Intermediate Hamiltonians for a Woods–Saxon well

In the continuum in three dimensions, H = −21∇² + V(r), in MeV and fm, with V(r) = −50/(1 + e^((r − 4)/0.5)). Bound the lowest level E with ℓ = 2 and with ℓ = 3, by splitting off a solvable Coulomb Hamiltonian H₀ and projecting the rest on N functions. Errors, in brackets, are relative to the binding energy.

Bounds are rounded outwards (lower ones down, upper ones up), and the Sturmians' κ and Z in the safe direction. Errors come from the printed numbers.

Write H = H₀ + W with W > 0. By Cauchy–Schwarz, W ≥ Σ|i⟩(B⁻¹)ᵢⱼ⟨j| for any N functions, where Bᵢⱼ = ⟨i|1/W|j⟩. Bazley takes H₀'s lowest eigenstates, so the levels are bounded below by those of an N×N matrix, but capped at the first level of H₀ that is left out. Ritz's upper bound uses ⟨i|W|j⟩ in place of B⁻¹. Integrals and eigenvalues are enclosed in interval arithmetic, and errors are measured from the middle of a validated node count's interval. The tables give that matrix's lowest eigenvalue, the cap, and the resulting bounds.

For ℓ = 2, −14.0506 < E < −14.0505. The base potential −141/r leaves W = 141/r − 50/(1 + e^(2r − 8)). H₀'s levels begin −2209/84, −6627/448 and −6627/700, and its first two reduced radial functions are r³e^(−47r/42) and (1 − 47r/168)r³e^(−47r/56). In the first, ⟨1/W⟩ ≈ 0.1446816, whose inverse 6.91173 replaces ⟨W⟩ ≈ 15.5869. For N = 2, with normalized functions, B ≈ [[0.1446816, 0.01759172], [0.01759172, 0.05743874]] and B⁻¹ ≈ [[7.17907, −2.19873], [−2.19873, 18.0833]].
N | matrix's lowest | cap | lower | Ritz
1 | −19.39 | −6627/448 | −19.4 (38%) | −10.7 (24%)
2 | −19.33 | −6627/700 | −19.4 (38%) | −10.7 (24%)
3 | −19.33 | −2209/336 | −19.4 (38%) | −10.8 (23%)
4 | −19.33 | −6627/1372 | −19.4 (38%) | −10.9 (22%)
6 | −19.32 | −2209/756 | −19.4 (38%) | −11.1 (21%)

The deeper base −310/r, tuned for N = 6, has the levels −24025/189, −24025/336 and −961/21. In its lowest state, ⟨1/W⟩ ≈ 0.00623456, whose inverse 160.396 replaces ⟨W⟩ ≈ 204.811. For N = 2, with normalized functions, B ≈ [[0.006234565, −0.002741967], [−0.002741967, 0.01435619]] and B⁻¹ ≈ [[175.105, 33.4442], [33.4442, 76.0441]].
N | matrix's lowest | cap | lower | Ritz
1 | 33.28 | −24025/336 | −71.6 (410%) | 77.7 (653%)
2 | −13.615 | −961/21 | −45.8 (226%) | −11.2 (20%)
3 | −14.0975 | −24025/756 | −31.8 (126%) | −12.9 (8.2%)
4 | −14.153 | −23.3479 | −23.4 (67%) | −13.30 (5.3%)
6 | −14.175 | −14.1240 | −14.18 (0.92%) | −13.60 (3.2%)
The cap sets the lower bound on E at N = 1, 2, 3 and 4.

Bound Coulomb states are not complete, but the Sturmians Sₙ, which are r³ e^(−κr) times Laguerre polynomials orthonormal in the weight 1/r, are. With a base −Z/r, they make H₀ + 21κ² diagonal, with entries 42κ(n + 3) − Z for n = 0, 1, …. Projecting W on Sₙ/r then proves E ≥ −21κ² if that diagonal plus B⁻¹ is positive, and no omitted entry is negative. Any Z ≥ 134 keeps W positive, and Z is taken about as large as the omitted entries allow. The Ritz column uses its own κ, at which −21κ² is its result. For N = 1, κ = 0.901 and Z = 151 give the entries −37.474 and 0.368, and B⁻¹ ≈ 37.5481 lifts the first to 0.074. For N = 2, κ = 0.853 and Z = 178 give the entries −70.522, −34.696 and 1.13. Then B ≈ [[0.01382403, 0.002672335], [0.002672335, 0.008532309]], and the sum [[6.47778, −24.1165], [−24.1165, 90.0589]] has determinant 1.8.
N | κ | Z | lower | Sturmian Ritz | time
1 | 0.901 | 151 | −17.1 (22%) | none found | 80 ms
2 | 0.853 | 178 | −15.3 (8.9%) | −12.1 (14%) | 0.3 s
3 | 0.832 | 209 | −14.54 (3.5%) | −12.1 (14%) | 0.5 s
4 | 0.8246 | 242 | −14.28 (1.6%) | −13.0 (7.5%) | 0.7 s
6 | 0.8202 | 310 | −14.128 (0.55%) | −13.79 (1.9%) | 1.1 s
From below, six Sturmians beat the best result with six bound states.

For ℓ = 3, −1.112 < E < −1.111. With the base −141/r, H₀'s levels begin −6627/448, −6627/700 and −2209/336, and its first two reduced radial functions are r⁴e^(−47r/56) and (1 − 47r/280)r⁴e^(−47r/70). In the first, ⟨1/W⟩ ≈ 0.0916945, whose inverse 10.9058 replaces ⟨W⟩ ≈ 16.7014. For N = 2, with normalized functions, B ≈ [[0.0916945, 0.0254329], [0.0254329, 0.0923443]] and B⁻¹ ≈ [[11.8078, −3.25203], [−3.25203, 11.7247]].
N | matrix's lowest | cap | lower | Ritz
1 | −3.887 | −6627/700 | −9.47 (752%) | 1.91 (272%)
2 | −4.540 | −2209/336 | −6.58 (492%) | 1.27 (214%)
3 | −4.644 | −6627/1372 | −4.84 (335%) | 0.73 (166%)
4 | −4.648 | −6627/1792 | −4.65 (318%) | 0.54 (149%)
6 | −4.616 | −6627/2800 | −4.62 (316%) | 0.32 (129%)
The cap sets the lower bound on E at N = 1, 2 and 3.

The deeper base −160/r, tuned for N = 6, has the levels −400/21, −256/21 and −1600/189. In its lowest state, ⟨1/W⟩ ≈ 0.0595775, whose inverse 16.7849 replaces ⟨W⟩ ≈ 19.8313. For N = 2, with normalized functions, B ≈ [[0.0595775, 0.00857828], [0.00857828, 0.0626525]] and B⁻¹ ≈ [[17.1224, −2.34437], [−2.34437, 16.2820]].
N | matrix's lowest | cap | lower | Ritz
1 | −2.263 | −256/21 | −12.2 (998%) | 0.79 (171%)
2 | −2.731 | −1600/189 | −8.47 (662%) | 0.29 (126%)
3 | −2.839 | −6400/1029 | −6.22 (460%) | −0.005 (99.6%)
4 | −2.868 | −100/21 | −4.77 (329%) | −0.09 (92%)
6 | −2.879 | −64/21 | −3.05 (174%) | −0.17 (85%)
The cap sets the lower bound on E at N = 1, 2, 3, 4 and 6.

With Sturmians, the entries are 42κ(n + 4) − Z. For N = 1, κ = 0.672 and Z = 141 give the entries −28.104 and 0.12, and B⁻¹ ≈ 52.4753 lifts the first to 24. For N = 2, κ = 0.56 and Z = 141 give the entries −46.92, −23.4 and 0.12. Then B ≈ [[0.01306167, 0.008732030], [0.008732030, 0.02022846]], and the sum [[60.6959, −46.4546], [−46.4546, 46.0884]] has determinant 640.
N | κ | Z | lower | Sturmian Ritz | time
1 | 0.672 | 141 | −9.49 (754%) | none found | 0.1 s
2 | 0.56 | 141 | −6.59 (493%) | none found | 0.3 s
3 | 0.486 | 142 | −4.97 (347%) | none found | 0.6 s
4 | 0.45 | 146 | −4.26 (283%) | none found | 0.8 s
6 | 0.382 | 157 | −3.07 (176%) | none found | 1.1 s
From below, these Sturmians don't beat the best result with six bound states.